Sums of squares for a spin-½ chain with XZX, ZZ and Z terms

Each site n ∈ ℤ has a spin ½, with Pauli matrices Xₙ, Yₙ, Zₙ, and

H = Σₙ [−XₙZₙ₊₁Xₙ₊₂ − 0.5 ZₙZₙ₊₁ + Zₙ].

Bound the ground-state energy per site, e, by writing H as a constant plus squares.

Bounds are rounded outwards (lower ones down, upper ones up), but values after ≈ are rounded to the nearest. Gaps come from the printed numbers.

Term by term, e ≥ −2.5. Anticommuting terms do better: (−X₁Z₂X₃ + Z₁)² = 2, which leaves −0.5Z₁Z₂, so e ≥ −√2 − 0.5 ≥ −1.915.

A square A†A has a nonnegative mean, and a Pauli string's lies in [−1, 1]. Write ≃ for equality once summed over translates.
A = 12 + 8Z₁ − 3Z₁Z₂ − 6X₁Z₂X₃ has A†A = 253 + 192Z₁ − 48Z₂ − 72Z₁Z₂ − 144X₁Z₂X₃ ≃ 253 + 144Z₁ − 72Z₁Z₂ − 144X₁Z₂X₃.
The summand of H is then ≃ (1/144) A†A − 253/144, so e ≥ −253/144 ≈ −1.7569.

A better choice:
B = 1 − 2iY₁X₃ − 3X₁Z₂X₃ + X₃Z₄X₅ has B†B = 15 − 12Z₁Z₂ − 6X₁Z₂X₃ + 2X₃Z₄X₅ − 6X₁Z₂Z₄X₅ ≃ 15 − 12Z₁Z₂ − 4X₁Z₂X₃ − 6X₁Z₂Z₄X₅.
C = 7 + 5Z₃ − Z₂Z₃ − 2X₁Z₂X₃ − 2X₃Z₄X₅ has C†C = 83 − 10Z₂ + 70Z₃ − 14Z₂Z₃ − 28X₁Z₂X₃ − 28X₃Z₄X₅ + 8X₁Z₂Z₄X₅ ≃ 83 + 60Z₁ − 14Z₁Z₂ − 56X₁Z₂X₃ + 8X₁Z₂Z₄X₅.
The summand of H is then ≃ (1/46) B†B + (3/184) C†C − 309/184 + (1/46) Z₁ − (1/92) Z₁Z₂, so e ≥ −309/184 − 1/46 − 1/92 = −315/184 ≈ −1.7120.

A better choice:
D = 2Z₁Z₂ − Z₂Z₃ − 5iY₁X₃ − 5X₁Z₂X₃ + 2X₃Z₄X₅ has D†D = 59 − 50Z₁Z₂ − 4Z₁Z₃ − 20X₁Z₂X₃ − 10Y₁Z₂Y₃ − 20X₁Z₂Z₄X₅ + 8Z₁Z₂X₃Z₄X₅.
E = 11 + 3Z₁ + 6Z₃ − 2Z₂Z₃ + Z₁Z₃ − 4X₁Z₂X₃ − 2X₃Z₄X₅ has E†E = 191 + 78Z₁ − 24Z₂ + 138Z₃ − 4Z₁Z₂ − 44Z₂Z₃ + 58Z₁Z₃ − 88X₁Z₂X₃ + 8Y₁Z₂Y₃ − 12Z₁Z₂Z₃ − 44X₃Z₄X₅ + 16X₁Z₂Z₄X₅ − 12Z₁X₃Z₄X₅ ≃ 191 + 192Z₁ − 48Z₁Z₂ + 58Z₁Z₃ − 132X₁Z₂X₃ + 8Y₁Z₂Y₃ − 12Z₁Z₂Z₃ + 16X₁Z₂Z₄X₅ − 12Z₁X₃Z₄X₅.
F = 7 − 2Z₁ + 4Z₃ + Z₁Z₂ − 2Z₂Z₃ − 4Z₁Z₃ − 4X₃Z₄X₅ has F†F = 106 − 60Z₁ − 20Z₂ + 72Z₃ + 30Z₁Z₂ − 36Z₂Z₃ − 76Z₁Z₃ + 16Z₁Z₂Z₃ − 56X₃Z₄X₅ + 16Z₁X₃Z₄X₅ − 8Z₁Z₂X₃Z₄X₅ ≃ 106 − 8Z₁ − 6Z₁Z₂ − 76Z₁Z₃ − 56X₁Z₂X₃ + 16Z₁Z₂Z₃ + 16Z₁X₃Z₄X₅ − 8Z₁Z₂X₃Z₄X₅.
The summand of H is then ≃ 0.0042 D†D + 0.00531 E†E + 0.0038 F†F − 1.66481 + 0.01088 Z₁ − 0.01232 Z₁Z₂ − 0.00238 Z₁Z₃ − 0.00228 X₁Z₂X₃ − 0.00048 Y₁Z₂Y₃ + 0.00292 Z₁Z₂Z₃ − 0.00096 X₁Z₂Z₄X₅ + 0.00292 Z₁X₃Z₄X₅ − 0.0032 Z₁Z₂X₃Z₄X₅, so e ≥ −1.70315, after subtracting the sizes of the leftover strings.

Matrix-product states of bond dimension χ give e ≤ −1.564 (χ = 2), −1.6303 (χ = 4) and −1.6305 (χ = 8 to 32). From its unrounded means, the best has ⟨D†D⟩ = 8.64, ⟨E†E⟩ = 2.32 and ⟨F†F⟩ = 3.45. With their weights these contribute 0.0363 + 0.0123 + 0.0131 = 0.0617 to its excess of about 0.0727 over −1.70315, and the leftover strings the rest. The best product state found has −1.5000, which puts the correlation energy at about 0.1305. Gaps to −1.6305 below are fractions of that.

A semidefinite program finds the best squares built from all strings, of limited length, in a window of sites, with leftover terms of H bounded by their size:

most factors | most sites spanned | window | strings | e ≥ | gap | time
1 | 1 | 4 | 13 | −2.5 | 666% | 0.02 s
1 | 1 | 12 | 37 | −2.5 | 666% | 0.02 s
2 | 2 | 4 | 40 | −1.747 | 89% | 0.03 s
2 | 2 | 10 | 112 | −1.648 | 13% | 0.08 s
2 | 3 | 6 | 100 | −1.663 | 25% | 0.07 s
3 | 3 | 4 | 112 | −1.747 | 89% | 0.05 s
3 | 3 | 6 | 208 | −1.662 | 24% | 0.1 s
2 | 3 | 10 | 184 | −1.6396 | 7.0% | 0.1 s
3 | 3 | 8 | 304 | −1.642 | 8.8% | 0.6 s
3 | 3 | 12 | 496 | −1.6334 | 2.2% | 5 s
3 | 4 | 6 | 397 | −1.662 | 24% | 0.5 s
4 | 4 | 6 | 640 | −1.662 | 24% | 3 s

So −1.6334 ≤ e ≤ −1.6305. The lower bound comes from the row (3, 3, 12), by a separate certificate that is not printed. The row (2, 3, 10) falls from −1.6396 to −1.646 when the squares may not use Xₙ anywhere, −1.646 without Yₙ, −1.641 without ZₙYₙ₊₁, −1.641 without ZₙXₙ₊₁, −1.641 without XₙZₙ₊₁, −1.6398 without YₙXₙ₊₁, −1.6398 without XₙYₙ₊₁ and −1.6398 without XₙXₙ₊₁. Other strings, which it uses no more than these, were not tested.

uncertified mean | best row's optimum | trial state
XₙZₙ₊₁Xₙ₊₂ | 0.290 | 0.274
ZₙZₙ₊₁ | 0.851 | 0.862
Zₙ | −0.918 | −0.926
ZₙZₙ₊₂ | 0.912 | 0.922
YₙZₙ₊₁Yₙ₊₂ | −0.235 | −0.234
ZₙZₙ₊₁Zₙ₊₂ | −0.845 | −0.858
XₙZₙ₊₁Zₙ₊₃Xₙ₊₄ | 0.147 | 0.110
ZₙXₙ₊₂Zₙ₊₃Xₙ₊₄ | −0.250 | −0.244
ZₙZₙ₊₁Xₙ₊₂Zₙ₊₃Xₙ₊₄ | 0.226 | 0.222